A two-dimensional exciton moving across a magnetic field

An electron and a hole with mass ratio m_h/m_e = 7 have pseudomomentum K = 1 across a field B = 1, which puts their guiding centres K/B = 1 apart. In units with reduced mass and Coulomb coupling 1, their relative motion has H = ½(p + A)² + (7/128)(x − 1)² + (7/128)y² − 1/r, with A = (−0.375y, 0.375x). Enclose E, the lowest level, in the 2D continuum.

Bounds, including intermediate ones, are rounded outwards (lower ones down, upper ones up). Gaps and percentages come from the printed numbers.

Expanded, H = H₀ − 1/r with H₀ = ½p² + 0.125r² − (7/64)x + 0.375L_z + 7/128. Its normal modes have Ω⁴ − 0.78125Ω² + 0.01196 = 0, or Ω = 0.125 and 0.875. So its spectrum starts at E₀ = 0.5.

By the diamagnetic inequality, 0.4965(p + A)² − 1/r ≥ −2/0.993. The rest of H is at least 0.027, so E ≥ −1.988. Giving 0.2p² to the attraction puts its level n = 1/2 at −2/0.4. Then H₀ − 0.2p² has Ω⁴ − 0.58125Ω² + 8.789e-5 = 0, or Ω = 0.01230 and 0.7623; and a classical minimum of −21/64, so it's at least 0.059. Together, E ≥ −4.941. From above, the trial function e^(−λr) with n, m = 1/2, 0 has ⟨H⟩ = 0.5λ² − 2λ + 7/128 + 0.1875/λ², and λ = 2 gives E ≤ −1.898.

To prove E ≥ ε, show that H − ε has no negative eigenvalue. For a share t of the kinetic energy, write H − ε = [t(p² + λ²)/2 − 1/r] + W. The bracket is diagonal in the Sturmians, which are Coulomb functions with the common exponent λ and ⟨1/r⟩ = 1. Its entries are tλn − 1, with n = radial nodes + |m| + ½, so only the first few are negative. If W ≥ 0, then W ≥ WP(PWP)⁻¹PW for any projector P (Aronszajn), and with P on a few Sturmians that leaves a finite matrix. For one function φ, with w = ⟨s, Wφ⟩ on each Sturmian s, the determinant changes sign, so that one negative eigenvalue is lifted, if ⟨φ, Wφ⟩ + Σw²/(tλn − 1) < 0. Sturmians left out of a table have w = 0.

Take t = 0.42, λ = 2.2 and ε = −1.949. Then H₀ − 0.21p² has Ω⁴ − 0.57125Ω² + 1.9141e-5 = 0, or Ω = 0.0057887 and 0.75579; and a classical minimum of −189/256, so it's at least −0.35750. That is at least ε + tλ²/2 = −0.9326, so W ≥ 0. For the single Sturmian φ with n, m = 1/2, 0, which L_z annihilates,
  Wφ = [0.638/r − 0.4163125 + 0.125r² − (7/64)x]φ.
The table has each operator's element between s and φ at λ = 1. By scaling, w is their sum with the weights −0.4163125/2.2 ≈ −0.18923, 0.125/2.2³ ≈ 0.011739 and −0.109375/2.2² ≈ −0.022598, plus 0.638 for s = φ.
s (n, m) | overlap | r² | x | w | tλn − 1 | w²/(tλn − 1)
1/2, 0 | 1/2 | 3/4 | 0 | 0.5522 | −0.538 | −0.5668
3/2, 0 | −1/2 | −9/4 | 0 | 0.06820 | 0.386 | 0.01205
3/2, 1 | 0 | 0 | 3√2/8 | −0.01198 | 0.386 | 3.7e-4
3/2, −1 | 0 | 0 | 3√2/8 | −0.01198 | 0.386 | 3.7e-4
5/2, 0 | 0 | 9/4 | 0 | 0.02641 | 1.31 | 5.3e-4
5/2, 1 | 0 | 0 | −√6/8 | 0.006919 | 1.31 | 3.7e-5
5/2, −1 | 0 | 0 | −√6/8 | 0.006919 | 1.31 | 3.7e-5
7/2, 0 | 0 | −3/4 | 0 | −0.008804 | 2.234 | 3.5e-5
The last column and ⟨φ, Wφ⟩ = 0.5522 add up to −0.0012 < 0. That lifts the bracket's only negative entry, so E ≥ −1.949.

A mixture φ = Σ c·s does better, at t = 0.42, λ = 2.5 and ε = −1.91. Then H₀ − 0.21p² has Ω⁴ − 0.57125Ω² + 1.9141e-5 = 0, or Ω = 0.0057887 and 0.75579; and a classical minimum of −189/256, so it's at least −0.35750. That covers ε + tλ²/2 = −0.5975. With ⟨X⟩ for ⟨s, Xφ⟩ at λ = 2.5,
  w = ⟨s, Wφ⟩ = 1.45·n·c − 1.1603125⟨1⟩ + 0.125⟨r²⟩ − 0.109375⟨x⟩, as L_z annihilates φ.
s (n, m) | c | ⟨1⟩ | ⟨r²⟩ | ⟨x⟩ | w | tλn − 1 | w²/(tλn − 1)
1/2, 0 | 10 | 2.200 | 0.6240 | 0 | 4.775 | −0.475 | −48.00
3/2, 0 | −1 | −2.600 | −2.064 | 0 | 0.5838 | 0.575 | 0.5927
3/2, 1 | 0 | 0 | 0 | 1.103 | −0.1206 | 0.575 | 0.025
3/2, −1 | 0 | 0 | 0 | 1.103 | −0.1206 | 0.575 | 0.025
5/2, 0 | 0 | 0.4000 | 2.448 | 0 | −0.1581 | 1.625 | 0.015
5/2, 1 | 0 | 0 | 0 | −0.8328 | 0.09109 | 1.625 | 0.0051
5/2, −1 | 0 | 0 | 0 | −0.8328 | 0.09109 | 1.625 | 0.0051
7/2, 0 | 0 | 0 | −1.200 | 0 | −0.1500 | 2.675 | 0.0084
7/2, 1 | 0 | 0 | 0 | 0.1386 | −0.01516 | 2.675 | 8.6e-5
7/2, −1 | 0 | 0 | 0 | 0.1386 | −0.01516 | 2.675 | 8.6e-5
9/2, 0 | 0 | 0 | 0.1920 | 0 | 0.02400 | 3.725 | 1.5e-4
Here Σ cw = 47.17 and the last column sums to −47.32. Their total is negative, so E ≥ −1.91.

Now P takes all Sturmians with n ≤ N. The upper bound is Rayleigh–Ritz's in the same shells, with its own λ, and both are checked in interval arithmetic.
N | functions | λ | t | lower | upper | gap/binding | seconds, given λ
1/2 | 1 | 2.1 | 0.42 | −1.915 | −1.8984 | 0.0069 | 0.03
3/2 | 4 | 1.7 | 0.42 | −1.90191 | −1.901204 | 2.9e-4 | 0.03
5/2 | 9 | 2 | 0.42 | −1.901370 | −1.901271 | 4.1e-5 | 0.03
9/2 | 25 | 2 | 0.42 | −1.9013004 | −1.9012993 | 4.6e-7 | 0.03
The binding energy obeys 2.4012993 ≤ E₀ − E ≤ 2.4013004, and relative gaps use its lower end. The earlier lower bounds fall short of the best upper one by 3.6% (diamagnetic inequality), 127% (shared kinetic energy), 2.0% (one-function projection) and 0.36% (mixture).

Perturbation theory from −2 adds 13/128 at first order, and −0.002426 (|m| = 0) and −9.813e-4 (|m| = 1) at second order. Its total, −1.901845, is below the best lower bound by 0.023% of the binding energy.

The best Ritz function's moments (uncertified), with the first trial's in brackets, are ⟨1/r⟩ ≈ 4.08 (4.00), ⟨x²⟩ ≈ 0.173 (0.188), ⟨y²⟩ ≈ 0.173 (0.188), ⟨x⟩ ≈ 0.0152 (0) and ⟨L_z⟩ ≈ −1.13e-4 (0). The weights of abs(m) = 0, 1 and 2 are 0.99963, 3.6e-4 and 2.5e-7.

Varying K/B, which leaves E₀ the same:
K/B | binding at least | at most
0.1 | 2.4546 | 2.4547
0.6 | 2.4357 | 2.4358
1 | 2.4012 | 2.4014
1.3 | 2.3641 | 2.3642

The lowest level of H + gx is concave in g, and its slope is the mean ⟨x⟩. So the chords between lower bounds at ±g and E ≤ −1.9012993 enclose that mean.
g | lower at g | lower at −g | mean ≥ | ≤
0.03 | −1.9009082 | −1.9018183 | 0.0130 | 0.0173
0.003 | −1.9012556 | −1.9013465 | 0.0145 | 0.0158
0.0003 | −1.9012959 | −1.9013050 | 0.0113 | 0.0190
The exciton's velocity is dE/dK = 7/64·(1 − ⟨x⟩), so 0.10764 ≤ dE/dK ≤ 0.10779, against 7/64 without the field.